Proving the ground-state spin of a seven-site cluster with 15 bonds as a hopping varies

The seven sites have one orbital each, and the 15 bonds are 1–2–3–4–5, 1–4, 1–6, 1–7, 2–4, 2–5, 2–6, 2–7, 3–6, 3–7, 4–6 and 4–7. The Hamiltonian is H = −t Σ hᵢⱼ + U Σ nᵢ↑nᵢ↓, where hᵢⱼ = Σσ (c†ᵢσ cⱼσ + h.c.) hops along a bond. Here t = 1 and U = 4, so energies are in units of t.

Let H(λ) be this Hamiltonian with the hopping on 2–4 multiplied by λ. E(S) is the finite model's lowest energy with six electrons and total spin S. Which spin is lowest at each point of 0.4 ≤ λ ≤ 1?

Lower bounds are rounded down, intervals where the spin is proved are rounded inwards, and those that contain a crossing outwards. Percentages come from the printed intervals.

Values on a grid prove nothing in between, but each E is a minimum of functions linear in λ, and so is concave. It therefore lies above the chord through any two lower bounds, between their points, and below the straight line ⟨H(λ)⟩ of any one trial state, whose slope is that state's hopping energy on the scaled bonds per unit λ. The lower bounds below come from verified Cholesky factorizations (the numbers of multiplets are 490 for S = 0 and 588 for S = 1; 0.5 s in all), and the lines from the lowest state at each point, rounded upwards.

λ | E(0) ≥ | line above E(0) | E(1) ≥ | line above E(1) | other spins ≥
0.4 | −6.4336 | −6.5394 + 0.2648λ | −6.4936 | −6.579 + 0.2138λ | −6.3412
0.6 | −6.3831 | −6.5275 + 0.2409λ | −6.4532 | −6.5675 + 0.1908λ | −6.2971
0.695 | −6.4339 | −5.6199 − 1.171λ | −6.4356 | −6.5605 + 0.1798λ | −6.2778
0.7 | −6.4398 | −5.6194 − 1.1718λ | −6.4347 | −6.5601 + 0.1793λ | −6.2769
1 | −6.7978 | −5.5837 − 1.2139λ | −6.6168 | −5.3962 − 1.2205λ | −6.2237

The lines above E(0) from λ = 0.7 and 1 meet at λ ≈ 0.848, at a height of −6.6131. The nearest rival chord, under E(1), is at −6.5245 there and clears both ends too, so S = 0 on that whole interval. Between λ = 0.7 and 0.695, the chord under E(1) minus the line −5.6194 − 1.1718λ above E(0) goes from 0.00496 to −0.001799, which gives S = 0 from 0.7 down to 0.69634. The points were chosen one at a time, each near the middle of a long stretch that was still open. Using every interval's chords and the lines from its two ends, they decide this much:

point added | proved | share of the range left open
0.4 and 1 | S = 1 on (0.4, 0.472); S = 0 on (0.821, 1) | 58%
0.6 | S = 1 on (0.4, 0.656); S = 0 on (0.776, 1) | 20%
0.7 | S = 1 on (0.4, 0.693); S = 0 on (0.6964, 1) | 0.57%
0.695 | S = 1 on (0.4, 0.6962); S = 0 on (0.69634, 1) | 0.023%

The triplet and the singlet cross somewhere in 0.69620 ≤ λ ≤ 0.69634. At λ = 0.695 their lines' slopes are 0.1798 and −1.171, so raising λ favours the singlet.